The anatomy of a DQG certificate for sulfur difluoride (SF₂), (14e, 9o)

The model geometry is C2v, with these bond lengths in Å: each S–F 1.61. Angle: F1–S–F2 99°. H is the Coulomb Hamiltonian of 14 electrons in the 9 natural orbitals of a ¹A₁ CASSCF/cc-pVDZ solution, with 10 inner orbitals (6 a₁, 1 b₁, 3 b₂) kept full. This finite model is defined by its integrals in double precision, and its lower bounds say nothing about the continuum.

Orbitals (C2v labels; main atomic weights):
1 (b₁): π(S–F); F 2p 91%, S 3p 8%
2 (a₂): nonbonding π; F 2p 100%
3 (b₁): S 3pπ
4 (a₁): nonbonding; F 2p 87%, S 3s 10%
5 (b₂): nonbonding; F 2p 95%
6 (a₁): σ(S–F); F 2p 66%, S 3p 31%
7 (b₂): σ(S–F); F 2p 79%, S 3p 18%
8 (a₁): σ*(S–F); S 3p 49%, F 2p 27%
9 (b₂): σ*(S–F); S 3p 62%, F 2p 21%, non-valence 13%

The determinant Φ with occupations |222222200⟩ lies at −596.3308 hartree. E is H's lowest singlet eigenvalue, in millihartree (mEh) from there, and −E will be called the correlation energy. Which spin and symmetry blocks of the D, Q and G conditions carry the lower bound, and which squares hold its slack?

Energy bounds are rounded outwards (lower ones down, upper ones up). The gaps and percentages that follow come from the printed numbers, except the channels' shares in Φ and Ψ, which are rounded to add up to 100%.

⟨H⟩ is linear in the one- and two-electron density matrices (the moments), so its minimum under conditions that every state obeys is a lower bound, here certified in interval arithmetic. The minimizing moments are called the optimum. With annihilators a, occupations n = a†a and their total N, ⟨B†B⟩ ≥ 0 for any linear combination B of monomials aa (D), a†a† (Q) or a†a (G). For aaa (T1) or a†aa (T2), the three-electron terms cancel in ⟨B†B + BB†⟩ ≥ 0. T2′ is ⟨B†B + CC†⟩ ≥ 0, where C is of type a†aa and B adds single annihilators to it. The moments are spin-invariant, and obey the sum rules ⟨X(N − 14)⟩ = ⟨XS_z⟩ = 0 for X = 1 or a†a. So the 14 electrons form 28 singlet and 63 triplet pairs, and the 4 holes 3 and 3. The singlet operators are P(p,q) = (a_p↑a_q↓ + a_q↑a_p↓)/√2, P(p,p) = a_p↑a_p↓ and C(p,q) = (a†_p↑a_q↑ + a†_p↓a_q↓)/√2, and the triplets are represented by R(p,q) = a_p↑a_q↑ and M(p,q) = a†_p↑a_q↓. Each condition thus splits into a singlet and a triplet channel, which are matrices with a row for each operator.

Full CI (151 ¹A₁ functions) gives a state Ψ with the leading weights |222222200⟩ 0.964, |222221111⟩ 0.012, |222222020⟩ 0.0047, |222220220⟩ 0.0043, |222222002⟩ 0.0026, |222220202⟩ 0.0023 and occupations 2.000, 2.000, 1.999, 1.996, 1.995, 1.970, 1.968, 0.040, 0.032. Ψ proves E ≤ −63.4297 and is numerically exact, so a lower bound's gap to that is its own slack. DQG gives E ≥ −64.709 in 0.2 s, a gap of 1.2793 mEh, or 2.0% of the correlation energy.

The multipliers found write H − L = Σ w B†B, with L the bound and w ≥ 0 in mEh, up to the sum rules and the spin average. So in Φ the squares add up to −L = 64.709 mEh. These are the largest, with the leading terms of each normalized B (all such details are uncertified).
block | terms of B that annihilate Φ | its other terms | w | ⟨B†B⟩ in Φ | product
G singlet B₂ | 0.60 C(7,8) + 0.52 C(6,9) − 0.20 C(8,9) + … | 0.09 C(8,7) + 0.07 C(9,6) + 0.04 C(9,4) + 0.03 C(8,5) | 1382 | 0.015 | 20.7
G singlet A₁ | 0.63 C(6,8) + 0.62 C(7,9) − 0.29 C(5,9) + … | 0.17 C(3,3) + 0.09 C(8,6) + 0.08 C(9,7) − 0.07 C(5,5) − 0.05 C(4,4) + … | 1113 | 0.018 | 20.0
Q singlet B₂ | 0.93 P†(6,7) + 0.20 P†(4,5) − 0.16 P†(5,6) + … | 0.11 P†(8,9) | 350 | 0.011 | 3.85
Q singlet A₁ | 0.69 P†(7,7) + 0.61 P†(6,6) − 0.21 P†(5,7) + … | 0.08 P†(8,8) + 0.07 P†(9,9) | 351 | 0.011 | 3.86
That is 75% of the sum.

In Ψ they add up to the gap, and the bound would be exact if every B annihilated Ψ. These are the largest there.
block | terms of B that annihilate Φ | its other terms | w | ⟨B†B⟩ in Ψ | product
G singlet B₂ | 0.60 C(7,8) + 0.52 C(6,9) − 0.20 C(8,9) + … | 0.09 C(8,7) + 0.07 C(9,6) + 0.04 C(9,4) + 0.03 C(8,5) | 1382 | 0.00016 | 0.221
G singlet A₁ | 0.63 C(6,8) + 0.62 C(7,9) − 0.29 C(5,9) + … | 0.17 C(3,3) + 0.09 C(8,6) + 0.08 C(9,7) − 0.07 C(5,5) − 0.05 C(4,4) + … | 1113 | 0.00019 | 0.211
G singlet A₁ | 0.66 C(4,8) − 0.58 C(5,9) − 0.28 C(6,8) + … | 0.03 C(3,3) + 0.03 C(4,4) − 0.02 C(7,7) − 0.01 C(1,1) + 0.01 C(8,4) + … | 428 | 0.00015 | 0.0642
G triplet A₁ | 0.58 M(5,9) − 0.49 M(7,9) − 0.44 M(6,8) + … | 0.07 M(8,6) + 0.07 M(9,7) − 0.02 M(9,5) + … | 300 | 0.00021 | 0.0630
That is 44% of the sum.

Each channel's share of those two sums, over all its squares before rounding, and the bound without it:
channel | rows | in Φ | in Ψ | E ≥ without it | factor on the gap
D singlet | 45 | 4% | 7% | −65.033 | ×1.25
D triplet | 36 | < 1% | < 1% | −64.709 | ×1.00
Q singlet | 45 | 21% | 13% | −74.88 | ×8.95
Q triplet | 36 | 2% | 21% | −70.14 | ×5.25
G singlet | 81 | 64% | 47% | −125.1 | ×48.2
G triplet | 81 | 9% | 12% | −65.67 | ×1.75

Without the G singlet, the optimum violates G, for example on orbitals 5 [nonbonding] and 6 [σ(S–F)]. Take B₁ = a†₆↑a₅↑ and B₂ = a†₆↓a₅↓.
rounded mean of | Ψ | optimum
B₁†B₁ = n₅↑(1−n₆↑) = n₅↑ − n₅↑n₆↑ | 0.014 | 0.001
B₂†B₂ = n₅↓(1−n₆↓) = n₅↓ − n₅↓n₆↓ | 0.014 | 0.001
B₁†B₂ = a†₅↑a₆↑a†₆↓a₅↓ = −a†₅↑a†₆↓a₆↑a₅↓ | 0.000 | −0.009
In the last column the cross term's size exceeds the Cauchy–Schwarz limit √(0.001×0.001) = 0.001. For B = B₁ + B₂, ⟨B†B⟩ = 0.001 + 0.001 − 2×0.009 = −0.016, against 0.028 in Ψ.

Without the Q singlet, the optimum violates Q, for example on orbitals 6, 7 [σ(S–F)]. Take B₁ = a†₇↑a†₇↓ and B₂ = a†₆↑a†₆↓.
rounded mean of | Ψ | optimum
B₁†B₁ = (1−n₇↑)(1−n₇↓) = 1 − n₇↑ − n₇↓ + n₇↑n₇↓ | 0.008 | 0.000
B₂†B₂ = (1−n₆↑)(1−n₆↓) = 1 − n₆↑ − n₆↓ + n₆↑n₆↓ | 0.007 | 0.000
B₁†B₂ = a₇↓a₇↑a†₆↑a†₆↓ = a†₆↑a†₆↓a₇↓a₇↑ | 0.007 | −0.007
In the last column B₁ has a mean square of about zero, which by Cauchy–Schwarz leaves no room for such a cross term. For B = B₁ + B₂, ⟨B†B⟩ = 0.000 + 0.000 − 2×0.007 = −0.014, against 0.029 in Ψ.

Without the Q triplet, the optimum violates Q, for example on orbitals 6, 7 [σ(S–F)] and 8, 9 [σ*(S–F)]. Take B₁ = a†₇↑a†₉↑ and B₂ = a†₆↑a†₈↑.
rounded mean of | Ψ | optimum
B₁†B₁ = (1−n₇↑)(1−n₉↑) = 1 − n₇↑ − n₉↑ + n₇↑n₉↑ | 0.0087 | 0.0062
B₂†B₂ = (1−n₆↑)(1−n₈↑) = 1 − n₆↑ − n₈↑ + n₆↑n₈↑ | 0.0061 | 0.0041
B₁†B₂ = a₉↑a₇↑a†₆↑a†₈↑ = a†₆↑a†₈↑a₉↑a₇↑ | −0.0073 | −0.0075
For B = B₁ + B₂, the last column gives ⟨B†B⟩ = 0.0062 + 0.0041 − 2×0.0075 = −0.0047, against 0.0002 in Ψ.

Without the G triplet, the optimum violates G, for example on orbitals 6, 7 [σ(S–F)]. Take B₁ = a†₇↑a₆↓ and B₂ = a†₆↑a₇↓.
rounded mean of | Ψ | optimum
B₁†B₁ = n₆↓(1−n₇↑) = n₆↓ − n₆↓n₇↑ | 0.0093 | 0.0075
B₂†B₂ = (1−n₆↑)n₇↓ = n₇↓ − n₆↑n₇↓ | 0.0085 | 0.0069
B₁†B₂ = a†₆↓a₇↑a†₆↑a₇↓ = −a†₆↑a†₆↓a₇↓a₇↑ | −0.0071 | −0.0078
In the last column the cross term's size exceeds the Cauchy–Schwarz limit √(0.0075×0.0069) = 0.0072. For B = B₁ + B₂, ⟨B†B⟩ = 0.0075 + 0.0069 − 2×0.0078 = −0.0012, against 0.0036 in Ψ.

Dropping a single symmetry block of G gives these lower bounds, and factors on the gap.
symmetry | rows | singlet | triplet
A₁ | 23 | −96.0 (×25.5) | −65.284 (×1.45)
A₂ | 18 | −64.747 (×1.03) | −64.715 (×1.00)
B₁ | 18 | −64.756 (×1.04) | −64.713 (×1.00)
B₂ | 22 | −111.6 (×37.7) | −64.926 (×1.17)

Adding three-index channels to DQG, one at a time:
added | rows | E ≥ | gap closed | seconds
T1 doublet | 240 | −64.467 | 19% | 0.4
T1 quartet | 84 | −64.709 | 0% | 0.2
T2′ doublet | 738 | −63.4694 | 97% | 3.0
T2′ quartet | 324 | −64.045 | 52% | 0.6
all four | 1386 | −63.4694 | 97% | 4.0